The occupation of π₃ in [CH₂CHCHOH]⁺ from density matrices under an energy cap

C₃H₅O⁺ is the planar all-trans zigzag CH₂–CH–CH–OH, numbered 1 to 4 in that order. Its chain bonds lie in the yz plane at ±30° to +y, with the even atoms towards +z, and all its angles are 120°, with the zigzag continued by the H on O4. It has C1–C2 = 1.36, C2–C3 = 1.41, C3–O4 = 1.27, C–H = 1.09 and O–H = 0.97 Å. Ĥ is the Coulomb Hamiltonian of 4 π electrons (26 more are frozen) in 4 orbitals: π₁² π₂² of Hartree–Fock (RHF) in cc-pVDZ, and the 2 virtual π combinations closest to the STO-3G space. Its rounded integrals define a finite-basis problem, not the continuum one. Energies are in mEh, with totals counted from E(RHF) = −191.107 Eh. The Fock levels are π₁ −845 (74% on O4), π₂ −615 (52% on C2), π₃ −107 (48% on C3) and π₄ 122 (44% on C2). Percentages are uncertified weights of orbitals on atoms and, below, of vectors in excitations i → a of the RHF determinant (only the largest are listed).

ψ is the lowest of 20 ¹A′ states (in Cs), and A is the occupation of π₃, the number of electrons in that orbital. Operators are projected on these states. Enclose ⟨A⟩ in ψ by semidefinite programs over the 86 elements of the one- and two-electron density matrices, given the electron number N, the spin S and an upper bound U on the energy. Bounds are rounded outwards. Widths are taken from the printed bounds; other table entries, intermediate steps and diagnostics use unrounded values.

The one-electron matrix of A has the rounded eigenvalues 0 (×3), 1. Filling the unrounded ones from either end with 2 pairs gives A₋ = 0 ≤ A ≤ A₊ = 2. Every state has ⟨O†O⟩ ≥ 0 for O ~ aa (D), a†a† (Q) and a†a (G), and ⟨O†O + OO†⟩ ≥ 0 for aaa (T1) and a†aa (T2). For O ~ a†a that keep its spin and spatial symmetry, the eigenstate ψ also obeys 6 Brillouin equations ⟨[Ĥ, O]⟩ = 0 (B) and, being the lowest, stability, ⟨[O†, [Ĥ, O]]⟩ ≥ 0 (St). So ⟨A⟩ lies between the extremes of A over all density matrices that pass these tests and have ⟨Ĥ⟩ ≤ U; no gap is needed. With U = −29.95, from full CI, verified dual solutions give these intervals, whose widths are in units of 0.0470, the distance from RHF's 0 to the uncertified true 0.0470:
conditions | largest block | seconds | energy ≥ | ⟨A⟩ | width
D and occupations ≤ 2 | 10 | 0.062 | −753 | [A₋, 2.00] | 43
DQ | 10 | 0.069 | −42 | [0.00, 0.17] | 3.6
DQG | 16 | 0.12 | −31.3 | [0.026, 0.078] | 1.1
DQG + B | 16 | 0.12 | −31.3 | [0.027, 0.077] | 1.1
DQG + T1 + T2 | 64 | 0.61 | −29.958 | [0.0450, 0.0490] | 0.085
DQG + T1 + T2 + B | 64 | 0.59 | −29.958 | [0.0451, 0.0489] | 0.081

B removes 3.8% of the DQG width. It cannot raise the energy bound, since the relaxed set is closed under orbital rotations. T1 and T2 take the distance from that bound to U from 1.35 to 0.008, for which a square-root law predicts a width of 0.052×√(0.008/1.35) ≈ 0.0040; it is 0.004. Keeping occupations between 0 and 2, DQG + B gives [0.01, 0.17] without D, [0.01, 0.16] without Q and [0.00, 0.17] without G.

On states of this N and S, with the squares O†O sorted by O's spin, the DQG certificates read, with rounded multipliers, A − 0.026 ⪰ 0.00737(U − Ĥ) + squares, whose mean in ψ includes 31% from triplet G, 30% from singlet Q and 24% from singlet D; and 0.078 − A ⪰ 0.0130(U − Ĥ) + squares, whose mean in ψ includes 28% from singlet Q, 26% from singlet D and 25% from singlet G. DQG's extreme one-electron density matrices (uncertified) differ most in:
element | of A | at the minimum | in ψ | at the maximum
π₃ | 1 | 0.026 | 0.047 | 0.078
π₂ | 0 | 1.960 | 1.943 | 1.915
π₂–π₃ | 0 | 0.038 | 0.058 | 0.078
π₁–π₃ | 0 | 0.033 | 0.043 | 0.065
The minimum has |⟨[Ĥ, O]⟩| = 10 for the rotation of π₂ into π₃, and a violated doublet T2 condition, led by a†(π₂) a(π₃) a(π₁). The maximum has |⟨[Ĥ, O]⟩| = 12 for the rotation of π₂ into π₃, and a violated doublet T2 condition, led by a†(π₃) a(π₄) a(π₁).

Looser caps give these intervals, beside the extremes over genuine states under the same cap:
cap U | all ¹A′ states (uncertified) | DQG | DQG + B | DQG + B + St
none | – | [A₋, A₊] | [A₋, A₊] | [A₋, 1.62]
0 (RHF) | [0.00, 0.26] | [A₋, 0.27] | [A₋, 0.26] | [A₋, 0.26]
−29.4 (CISD) | [0.032, 0.066] | [0.022, 0.085] | [0.023, 0.083] | [0.023, 0.083]
−29.95 (full CI) | [0.0451, 0.0490] | [0.026, 0.078] | [0.027, 0.077] | [0.027, 0.077]

With no cap, B and St leave 81% of DQG's interval, and B alone 100%.